Stretching zero-point energy of glycolonitrile

Consider the 6 bonds of glycolonitrile (SMILES N#CCO), with the dihedral C–C–O–H near 65°, leaving out all other motion: 1 is C–C (1.479 Å, a = 1.93 Å⁻¹); 2 is C–O (1.402 Å, a = 1.99 Å⁻¹); 3 is C–N (1.158 Å, a = 2.15 Å⁻¹); 4 is C–H (1.102 Å, a = 1.94 Å⁻¹); 5 is C–H (1.108 Å, a = 1.98 Å⁻¹); 6 is O–H (0.967 Å, a = 2.35 Å⁻¹). With Δrᵢ a bond's extension and aᵢ its Morse parameter, let xᵢ = aᵢΔrᵢ ∈ ℝ, pᵢ = −i∂/∂xᵢ and yᵢ = 1 − exp(−xᵢ). Wilson's kinetic matrix and B3LYP/def2-SVP force constants, rounded and without couplings under 0.4%, give symmetric matrices g and f. In cm⁻¹, H = p·gp + y·fy, with

p·gp = 10.47p₁² + 9.737p₂² + 12.06p₃² + 68.24p₄² + 71.08p₅² + 98.19p₆² − 4.266p₁p₂ − 11.64p₁p₃ − 3.29p₁p₄ − 3.264p₁p₅ − 3.224p₂p₄ − 4.373p₂p₅ − 3.178p₂p₆ − 3.115p₄p₅,
y·fy = 32100y₁² + 37610y₂² + 109200y₃² + 35350y₄² + 32120y₅² + 37210y₆² + 8005y₁y₂ + 1737y₁y₄ + 1916y₁y₅ + 2358y₂y₄ + 3298y₂y₅ − 498.4y₂y₆ + 632.6y₄y₅.

Bound its lowest eigenvalue E. All claims are about this model, not about experiment.

Bounds, including any figure marked "at least", are rounded outwards (lower ones down, upper ones up); within lower bounds, ε and d·η/2 are rounded up, and the bonds' energies down. The percentages below come from the printed numbers.

Uncoupled, each bond would be a Morse oscillator with energy √(gᵢᵢfᵢᵢ) − gᵢᵢ/4, in all 577.113 + 602.717 + 1144.570 + 1536.093 + 1493.220 + 1886.905 = 7240.618. Since |2gᵢⱼpᵢpⱼ| ≤ ε(gᵢᵢpᵢ² + gⱼⱼpⱼ²) for ε = |gᵢⱼ|/√(gᵢᵢgⱼⱼ), and likewise for f, paying for the cross terms leaves the shares (0.148, 0.589, 0.482, 0.852, 0.833, 0.948) of the gᵢᵢ and (0.828, 0.796, 1, 0.931, 0.912, 0.993) of the fᵢᵢ. So E ≥ 202.55 + 412.92 + 795.27 + 1368.74 + 1302.18 + 1831.29 = 5912.95, and with one quantum in bond 1 the next level is at least 6315.73.

Completing a square with any vector field F(x) gives p·gp ≥ div F − F·g⁻¹F. Take F = N(y − η) for a matrix N with diagonal d, so that div F = Σdᵢ(1 − yᵢ), and put η = f⁻¹d/2. What remains is a quadratic form, and

E ≥ tr N − d·η/2 whenever f − Nᵀg⁻¹N ⪰ 0.

For N = diag(278, 459.1, 806, 1475.3, 1429.9, 1873.5) that matrix has the pivots 21200, 14100, 20300, 2240, 1060, 1.13, and E ≥ 6321.8 − 57.12. The choice N = √(gf) makes the matrix vanish. Its trace is half the sum of the harmonic frequencies 906.4, 1206.0, 2387.1, 3011.8, 3109.3, 3823.9, which before their rounding is at least 7222.33. It has d = (529.11, 592.27, 1128.49, 1551.91, 1509.21, 1911.34) and η = (0.00627, 0.00571, 0.00517, 0.0214, 0.0228, 0.0257), whose unrounded values give d·η/2 ≤ 64.66.

From above, take the product of exp(−bᵢ(1 − mᵢ)xᵢ + bᵢyᵢ), with b = (55.37, 62.15, 95.16, 22.76, 21.26, 19.47) and means ⟨y⟩ = m = (0.00705, 0.00579, 0.00525, 0.0214, 0.0228, 0.0257). Its energy is 3589.07 (kinetic) + 3588.57 (variances) + 65.19 (m·fm). Ritz's method multiplies it by polynomials in y. Each distance below is to the best opposite bound, 7157.67 or 7157.93, relative to the anharmonic correction 64.66.

method | bound | distance | time
N diagonal | ≥ 6264.68 | 1380% | 30 ms
N on bonds that meet (22 entries) | ≥ 7141.7 | 25% | 40 ms
N full (36 entries) | ≥ 7157.67 | 0.40% | 20 ms
degree 0 (1 function) | ≤ 7242.9 | 132% | 40 ms
degree 2 (28 functions) | ≤ 7163.6 | 9.2% | 40 ms
degree 4 (210 functions) | ≤ 7158.35 | 1.1% | 60 ms
degree 6 (924 functions) | ≤ 7157.96 | 0.45% | 60 ms
degree 8 (3003 functions) | ≤ 7157.93 | 0.40% | 100 ms

Temple's inequality cannot start, since 6315.73 is 842 below the trial energy. So 7157.67 ≤ E ≤ 7157.93 for glycolonitrile, and the uncoupled value is too high by at least 82.

Forcing some entries of N to zero, and maximizing its trace again, shows what the 5 kinds of pair with the largest |NᵢⱼNⱼᵢ| are worth; the loss is the fall in the lower bound. Couplings are relative to the geometric mean of the diagonal, and the correlation of the y's is the Ritz state's.

pairs | bonds | in g | in f | correlation | loss
(1,3) | C–C, C–N | −0.518 | 0 | −0.265 | 440
(1,2) | C–C, C–O | −0.211 | 0.115 | −0.173 | 56
(2,6) | C–O, O–H | −0.051 | −0.007 | −0.019 | 47
(2,5) | C–O, C–H | −0.083 | 0.047 | −0.058 | 31
(4,5) | C–H, C–H | −0.022 | 0.009 | −0.015 | 21

For other masses, recalculate the full N, and the Ritz value at degree 8 with b and m adapted to the new g. A deuteron on bond 4 makes g₄₄ = 36.79 and 6750.36 ≤ E ≤ 6750.62. A deuteron on bond 5 makes g₅₅ = 38.32 and 6761.13 ≤ E ≤ 6761.40. A deuteron on bond 6 makes g₆₆ = 52.04 and 6648.90 ≤ E ≤ 6649.16. In this model deuterium therefore prefers bond 6 (O–H), by at least 100 cm⁻¹.

Gaps and ratios use the printed bounds unless stated. Intermediate decimals and uncertified values are each rounded from full precision. The final lower bound is that of the full N, kept to eight decimals.